The ground-state spin of Fe₅Mn₄ as a 9-site fragment of the face-centred cubic lattice

Sites 1, 2, 5, 6, 9 are Fe³⁺ (s = 5/2); sites 3, 4, 7, 8 are Mn²⁺ (s = 5/2). H = Σ J Sᵢ·Sⱼ over 14 bonds (model values, cm⁻¹):
J = 50 on 1–2, 1–5, 2–5, 2–6, 5–9
J = 20 on 6–9
J = 4 on 2–3, 2–4, 3–6, 4–6, 5–7, 5–8, 7–9, 8–9
Without diagonalizing, which total spin from 1/2 to 45/2 has the least energy E(S)? M is the total Sᶻ.

Bounds are rounded outwards (lower ones down, upper ones up). Differences and the percentage come from the printed bounds.

Lieb–Mattis fails on the loop 1–2–5–1, with its 3 antiferromagnetic bonds. A best collinear state turns 5, 6 down and frustrates 1–2, 2–3, 2–4, 7–9, 8–9, for an energy −1887.5 + 2×412.5 = −1062.5 and |M| = 25/2. Others tie with it at |M| = 5/2 and 15/2.

S(A) sums the spins on the sites A, and a ⊗ b → c gives the sizes of two spins and of their sum. In a coupled state Sᵢ acts as gᵢS(A) (projection theorem), with g = 1 at first. Joining A to B adds the energy K times the product S(A)·S(B), where K = Σ J gᵢgⱼ over the bonds between them:
  Align S(2,9) to 5: g = 1/2.
  Align S(3,4,7,8) to 10: g = 1/4.
  S(2,9) with S₆, 5 ⊗ 5/2 → 5/2: product (8.75 − 30 − 8.75)/2 = −15, K = 50×(1/2) + 20×(1/2) = 35, energy −525; g scales by (30 − 15)/8.75 = 12/7 and −5/7.
  S(2,6,9) with S₅, 5/2 ⊗ 5/2 → 1: product (2 − 8.75 − 8.75)/2 = −7.75, K = 2×50×(6/7) = 600/7, energy −4650/7; g scales by 1/2 and 1/2.
  S₁ with S(2,5,6,9), 5/2 ⊗ 1 → 3/2: product (3.75 − 8.75 − 2)/2 = −3.5, K = 50×(3/7) + 50×(1/2) = 325/7, energy −162.5; g scales by (8.75 − 3.5)/3.75 = 7/5 and −2/5.
  S(1,2,5,6,9) with S(3,4,7,8), 3/2 ⊗ 10 → 23/2: product (143.75 − 3.75 − 110)/2 = 15, K = 4×4×(−6/35)×(1/4) + 2×4×(−1/5)×(1/4) + 2×4×(1/7)×(1/4) = −0.8, energy −12.
So min E ≤ −525 − 4650/7 − 162.5 − 12 = −19093/14, with S = 23/2. A matrix-product state certifies E(17/2) ≤ −1446.2. Any sector with a lower bound above that is out.

Split H − 145M into solvable pieces, whose minima add up to a lower bound. M′ is a piece's own M:
  42 S₂·S₆ − 42M′ is least at 5/2 ⊗ 5/2 → 0: 42×(−8.75) − 42×0 = −367.5; likewise S₅·S₉
  20 S₆·S₉ − 75M′ is least at 5/2 ⊗ 5/2 → 3: 20×(−2.75) − 75×3 = −280
  25 S(1,2,5)² − 75M′ is least at spin 1/2: 25×0.75 − 75×(1/2) = −18.75
  2 S(2,3,6)² − 14M′ is least at spin 5/2: 2×8.75 − 14×(5/2) = −17.5; likewise S(2,4,6)², S(5,7,9)² and S(5,8,9)²
Bonds in several pieces get their full J: 42 + 2×4 = 50 on 2–6 (and bonds equivalent by symmetry). The pieces' fields total 75 on 1; 75 + 42 + 2×14 = 145 on 2, 5, 6, 9; 14 on 3, 4, 7, 8. The field missing on single spins costs at most 70×(5/2) + 4×131×(5/2) = 1485. Subtract the squares' s(s+1) terms, 866.25. The sum is −2×367.5 − 280 − 18.75 − 4×17.5 − 1485 − 866.25 = −3455, so at M = S, E(S) ≥ −3455 + 145S. That reaches −1446.2 at S ≈ 13.85, and excludes S ≥ 29/2.

A moment bound minimizes ⟨H⟩ requiring only ⟨O†O⟩ ≥ 0 for spin polynomials O of a given degree (at degree 3, scalars and vectors on connected sites), and that S² acts as S(S+1) in the moments used. Optimality adds two facts about a sector's lowest state: ⟨[H, Sᵢ·Sⱼ×Sₖ]⟩ = 0, and ⟨[O, [H, O]]⟩ ≥ 0 for O = Σ c Sᵢ·Sⱼ. Certified bounds on E(S) (costs are for S = 17/2), with a dash where one wasn't run:
S | multiplets | degree 1 (13 moments, <0.1 s) ≥ | degree 2 (181, <0.1 s) ≥ | + optimality (181, 0.2 s) ≥ | + degree 3 (855, 1 s) ≥ | trial ≤
1/2 | 26,775 | −1675.5 | −1460.9 | −1457.3 | – | –
3/2 | 50,904 | −1677.9 | −1462.4 | −1458.7 | – | –
5/2 | 70,146 | −1680.2 | −1463.6 | −1459.9 | – | –
7/2 | 83,000 | −1682.4 | −1464.5 | −1460.8 | – | −1436.7
9/2 | 88,900 | −1684.5 | −1465.3 | −1461.6 | – | −1436.9
11/2 | 88,200 | −1686.5 | −1466.0 | −1462.3 | −1449.5 | −1440.2
13/2 | 82,005 | −1688.5 | −1466.5 | −1462.9 | −1450.1 | −1440.2
15/2 | 71,904 | −1690.4 | −1466.9 | −1463.2 | −1450.7 | −1445.9
17/2 | 59,661 | −1692.2 | −1467.0 | −1463.4 | −1451.0 | −1446.2
19/2 | 46,920 | −1694.0 | −1466.9 | −1463.3 | −1451.1 | −1444.3
21/2 | 34,980 | −1695.7 | −1466.3 | −1462.7 | −1450.8 | −1445.9
23/2 | 24,696 | −1697.2 | −1461.9 | −1458.7 | −1445.8 | −1363.7
25/2 | 16,478 | −1697.4 | −1427.8 | – | – | –
27/2 | 10,360 | −1683.0 | −1329.5 | – | – | –
The spins not listed are already excluded.

Degree 1 removes none; degree 2 removes S = 25/2 and 27/2; optimality removes none; degree 3 removes S = 23/2. E(17/2) is enclosed to 4.8 cm⁻¹ (0.33% of 1446.2). The bounds don't decide among S = 1/2 to 21/2. The trial energy for S = 15/2 is 0.3 cm⁻¹ above that for 17/2, and E(15/2) is enclosed to 4.8.

Uncertified mean ⟨Sᶻᵢ⟩ at M = S = 17/2 in the last relaxation (trial state in brackets): 1.96 (2.00) on {1}, −0.75 (−0.74) on {2,5}, 1.85 (1.80) on {3,4,7,8}, 0.33 (0.40) on {6,9}. Over all sites they add up to M, apart from rounding.